Dicke model of 20 + 2 qubits with a direct dipole coupling

Qubits with Pauli matrices X, Y, Z form groups of N = 20 and 2, and Σₛ sums over group s. They couple to an untruncated mode through q = a + a† and yₛ = ΣₛXᵢ/√Nₛ. In units of a's quantum,
H = a†a + Σ₁Zᵢ + 2Σ₂Zᵢ + 0.4qy₁ + 0.6qy₂ + 0.1y₁y₂.
Enclose the ground energy E over all spin sectors, and ⟨q²⟩.

Bounds and percentage ranges are rounded outwards (lower ends down, upper ends up), and product states' energies are rounded up. Gaps and percentage errors come from the printed numbers.

With |A|² = A†A, a†a = |a − a†|²/4 + q²/4 − 1/2, so the commuting coordinates x = (q, y₁, y₂) have the potential xᵀKx/4, with K = [1, 0.8, 1.2; 0.8, 0, 0.2; 1.2, 0.2, 0]. The qubits' splittings are Δ = 2, 4. If each group were an oscillator (Holstein–Primakoff), the squared frequencies would be the eigenvalues of diag(1, 2, 4)(K + diag(0, 2, 4)), so z³ − 21z² + 76.64z − 23.232 = 0 and z ≈ 0.333, 4.25, 16.4. The unrounded roots estimate E as (Σ√z − 7)/2 − 24 ≈ −24.15486. A product state with ⟨X⟩ = 0, 0, and each mode in its best Gaussian state, gives E ≤ −24.0000. Ritz's method on 1488 permutation-symmetric states about it gives E ≤ −24.1505, a gain of C ≈ 0.151.

From below, subtract |A|²/4 for one operator A on each mode and each qubit, as if the ground state were a Gaussian in x.
For a: A = (a − a†) + 0.772q + 0.286y₁ + 0.255y₂. Its commutator leaves (0.772 − 1)/2 = −0.114.
For a qubit of group 1: A = −icY + 1.419(X − y₁/√20) + (0.402q + 1.388y₁ + 0.031y₂)/√20. Its own X has the weight 1.419 + (1.388 − 1.419)/20 = 1.41745, so c = 2/1.41745 ≈ 1.41098 makes the commutator supply Z. In the sum over the group, Σ(X − y/√N)² = N − y² and its cross terms cancel, so the group costs 20(c² + 1.419²)/4 ≤ 20.0222.
For a qubit of group 2: A = −icY + 2.032(X − y₂/√2) + (0.492q + 0.042y₁ + 2.015y₂)/√2. Its own X has the weight 2.032 + (2.015 − 2.032)/2 = 2.0235, so c = 4/2.0235 ≈ 1.9768, and the cost is 2(c² + 2.032²)/4 ≤ 4.0184.
Let W's rows be the linear forms in x that end each A. What is left of K is
K + diag(0, 1.419², 2.032²) − WᵀW = [0.000348, 0.000568, −0.000702; 0.000568, 0.003457, −0.000588; −0.000702, −0.000588, 0.002813].
That is positive semidefinite, with the nonzero pivots 3.5e-4, 0.0025, 0.0013, so E ≥ −0.114 − 20.0222 − 4.0184 = −24.1546.

With more digits, and with parts of W left out:
restriction | lower bound | gap/C | time
no x in the mode's A (adiabatic) | −24.502 | 2.3 | 10 ms
W diagonal | −25.474 | 8.8 | 10 ms
no q in the qubits' A | −24.587 | 2.9 | 10 ms
no y in the mode's A | −24.198 | 0.31 | 10 ms
no restriction | −24.1527 | 0.015 | 10 ms
The oscillator estimate is too low by 1.4% to 2.9% of C.

Re-optimized squares give H + 0.05q² ≥ −24.0816 and H − 0.01q² ≥ −24.169. Subtracting E ≤ −24.1505 and dividing shows 1.378 ≤ ⟨q²⟩ ≤ 1.85 in the ground state, where a's vacuum has 1.

With one thing changed, and C taken afresh in each row:
change | product state's ⟨X⟩ | its energy | oscillator estimate | E | gap/C
mode–qubit couplings × 0.25 | 0, 0 | −24.0000000 | −24.0091523 | [−24.0091462, −24.0091405] | 6.2e-4
× 0.5 | 0, 0 | −24.000000 | −24.032758 | [−24.032688, −24.032624] | 0.0020
× 0.75 | 0, 0 | −24.00000 | −24.07691 | [−24.07650, −24.07609] | 0.0054
× 1.5 | 0.547, 0.836 | −25.058 | unstable | [−25.430, −25.193] | 1.8
× 2 | 0.855, 0.968 | −32.958 | unstable | [−33.261, −33.002] | 5.9
each N × 4 | 0, 0 | −96.00000 | −96.15486 | [−96.15430, −96.15366] | 0.0042
each N × 20 | 0, 0 | −480.00000 | −480.15486 | [−480.15476, −480.15461] | 9.7e-4